Confining the equilibrium size of ¹Ag in two electrons on charges 1, 1/3, 1 and 1/3 (square)

Two electrons move in the continuum around fixed point charges: X(1), X(2), X(3) and X(4) go round a square of side R. In atomic units Ĥ = h₁ + h₂ + 1/r₁₂ + C/R, with h = −∇²/2 − 1/r_X(1) − (1/3)/r_X(2) − 1/r_X(3) − (1/3)/r_X(4). Here C/R is the centres' exact repulsion, so C is 4·(1/3)/1 + (1/9)/1.414 + 1/1.414 ≈ 2.119. The point group is D2h, with X(1) at (0.71, 0, 0)R, X(2) at (0, 0.71, 0)R, X(3) at (−0.71, 0, 0)R and X(4) at (0, −0.71, 0)R. E(R) is the lowest level in ¹Ag (totally symmetric). Where is its minimum, with the shape held fixed?

Bounds are rounded outwards (lower ones down, upper ones up), C is rounded down in the bound for small R, and each chord's constant term comes from its rounded slope. Gaps and percentages come from the printed numbers, and the gaps are rounded up.

At each size, h is replaced by certified lower bounds on its levels, and 1/r₁₂ by the smaller (Q r₁₂ Q)⁻¹ on a set Q of orbital pairs. That is Bazley's lower bound on E, and it also gives a ρ below the next level. A normalized ψ of K correlated Gaussians gives the upper bound λ, with residual r = (Ĥ − λ)ψ. For a shift c that makes Ĥ + c positive, (Ĥ − E)(Ĥ − ρ)/(Ĥ + c) ≥ 0. This weighted form of Temple's inequality puts E within the gap μ(ρ + c)/(ρ − λ) of λ, for a certified μ ≥ ⟨r|(Ĥ + c)⁻¹|r⟩, rounded up far enough to cover the rounding of λ. An uncertified scan with a small basis locates the well and guides the choice of sizes. At R = 1.59, where ρ = −0.437 and c = 3.368:

K | λ | weighted gap
8 | −1.0677 | 0.00744·2.931/0.6307 ≤ 0.0346
16 | −1.07037 | 0.00142·2.931/0.63337 ≤ 0.00658
32 | −1.07087 | 0.000226·2.931/0.63387 ≤ 0.00105
64 | −1.0709469 | 1.97×10⁻⁵·2.931/0.6339469 ≤ 0.0000911
128 | −1.07095317 | 1.92×10⁻⁶·2.931/0.63395317 ≤ 0.00000888
256 | −1.07095376 | 2.27×10⁻⁷·2.931/0.63395376 ≤ 0.00000105

The well's lowest upper bound is U = −1.07095376, at R = 1.59. Other sizes, each with its own c, can do with fewer Gaussians where they lie well above that:

R | Bazley | ρ | K | λ | weighted gap | best lower bound L | seconds
0.7 | −0.6201 | 0.430 | 8 | −0.5775 | 0.00713·5.003/1.0075 ≤ 0.0355 | −0.6130 | 7.7
1.25 | −1.0688 | −0.302 | 32 | −1.043579 | 0.000176·3.303/0.741579 ≤ 0.000784 | −1.044363 | 7.8
1.48 | −1.0886 | −0.402 | 64 | −1.0688799 | 1.93×10⁻⁵·2.867/0.6668799 ≤ 0.0000830 | −1.0689629 | 14
1.555 | −1.0890 | −0.427 | 128 | −1.0707712 | 2.32×10⁻⁶·2.911/0.6437712 ≤ 0.0000105 | −1.0707817 | 29
1.578 | −1.0887 | −0.434 | 256 | −1.07093576 | 2.49×10⁻⁷·2.924/0.63693576 ≤ 0.00000115 | −1.07093691 | 120
1.585 | −1.0887 | −0.436 | 256 | −1.07095167 | 2.44×10⁻⁷·2.928/0.63495167 ≤ 0.00000113 | −1.07095280 | 120
1.59 | −1.0883 | −0.437 | 256 | −1.07095376 | 2.27×10⁻⁷·2.931/0.63395376 ≤ 0.00000105 | −1.07095481 | 130
1.5925 | −1.0886 | −0.438 | 256 | −1.07095192 | 2.76×10⁻⁷·2.932/0.63295192 ≤ 0.00000128 | −1.07095320 | 120
1.598 | −1.0883 | −0.439 | 256 | −1.07094135 | 2.48×10⁻⁷·2.935/0.63194135 ≤ 0.00000116 | −1.07094251 | 120
1.62 | −1.0877 | −0.444 | 128 | −1.07081113 | 1.86×10⁻⁶·2.748/0.62681113 ≤ 0.00000816 | −1.07081929 | 31
1.69 | −1.0855 | −0.462 | 64 | −1.0695662 | 2.14×10⁻⁵·2.705/0.6075662 ≤ 0.0000953 | −1.0696615 | 12
1.92 | −1.0726 | −0.540 | 32 | −1.05947 | 0.000238·2.537/0.51947 ≤ 0.00117 | −1.06064 | 10
2.6 | −1.0254 | −0.664 | 32 | −1.01850 | 0.000212·2.341/0.35450 ≤ 0.00140 | −1.01990 | 6.3
4 | −0.9880 | −0.719 | 8 | −0.9854 | 0.00285·2.372/0.2664 ≤ 0.0254 | −0.9880 | 5.2
6.5 | −0.9896 | −0.672 | 8 | −0.98821 | 0.000715·2.582/0.31621 ≤ 0.00584 | −0.9896 | 6.8
10.5 | −0.9930 | −0.652 | 8 | −0.99233 | 0.000658·2.727/0.34033 ≤ 0.00528 | −0.9930 | 6.3
17 | −0.9960 | −0.639 | 8 | −0.99512 | 0.000655·2.817/0.35612 ≤ 0.00519 | −0.9960 | 6.0
27 | −1.0000 | −0.636 | 8 | −0.99682 | 0.000654·2.866/0.36082 ≤ 0.00520 | −1.0000 | 10
43 | −0.9983 | −0.883 | 8 | −0.99790 | 0.000654·2.648/0.11490 ≤ 0.01508 | −0.9983 | 12

Scaling lengths by R turns R²Ĥ into a kinetic energy plus R times a fixed potential, so R²E is concave and lies above its chords. Between sizes a and b, R²(E − U) is therefore at least its own chord less |U|(R − a)(b − R). Give each size with L > U the reach w = R√((L − U)/|U|), rounded down. By Cauchy–Schwarz, E stays above U between two sizes whose reaches add up to more than the step between them:

R | L − U | w | w + next w, against the step
0.7 | 0.45795376 | 0.457 | 0.653 > 0.55
1.25 | 0.02659076 | 0.196 | 0.2598 > 0.23
1.48 | 0.00199086 | 0.0638 | 0.0835 > 0.075
1.555 | 0.00017206 | 0.0197 | 0.02595 > 0.023
1.578 | 0.00001685 | 0.00625 | 0.00775 > 0.007
1.585 | 0.00000096 | 0.0015 | —
1.59 | −0.00000105 | no reach | —
1.5925 | 0.00000056 | 0.00115 | 0.00632 > 0.0055
1.598 | 0.00001125 | 0.00517 | 0.02327 > 0.022
1.62 | 0.00013447 | 0.0181 | 0.0768 > 0.07
1.69 | 0.00129226 | 0.0587 | 0.2467 > 0.23
1.92 | 0.01031376 | 0.188 | 0.755 > 0.68
2.6 | 0.05105376 | 0.567 | 1.677 > 1.4
4 | 0.08295376 | 1.11 | 2.9 > 2.5
6.5 | 0.08135376 | 1.79 | 4.62 > 4
10.5 | 0.07795376 | 2.83 | 7.32 > 6.5
17 | 0.07495376 | 4.49 | 11.43 > 10
27 | 0.07095376 | 6.94 | 18.04 > 16
43 | 0.07265376 | 11.1 | —

For small R, uniting the centres and dropping the electrons' repulsion (1s², charge 8/3) gives E ≥ −64/9 + 2.119/R, which is at least −0.05 up to R = 0.3. Its reach there is 0.292, and 0.749 > 0.4 joins it to R = 0.7. For large R, the lowest level of h is above −0.5320 at R = 43 and never falls on stretching (Lieb and Simon), so from there on E ≥ −1.0640 > U. Over all R, then, E is lowest between R = 1.585 and 1.5925 (±0.24%). The chords there, rounded down to R²E ≥ 2.70057253 − 3.40129144R and 2.70914109 − 3.40668047R, keep E above −1.0709566 and −1.0709550, so that minimum is in [−1.0709566, −1.07095376]. E is at least −0.9880 at R = 4 and down to −0.99790 or less at 43, so a barrier separates the well from the latter size. Scaling a trial function of kinetic energy T from its own size a gives E(R) ≤ T(a/R)² + (λ − T)(a/R). That is weakest between R = 4 and 6.5, where T = 0.9737 and 0.9980, and keeps E below −0.927 all the way. So the barrier is between 0.08295376 and 0.1439566 high. The minimum is between 0.07095376 and 0.0709566 below separated centres with one 1s electron on a charge 1 and one 1s electron on another charge 1 (−1/2 − 1/2 = −1), a depth known to ±0.0020%. Other ways of breaking up, or of changing shape, may lie lower. Bazley's bounds alone first exceed U at R = 1.25 and 2.6, going outwards.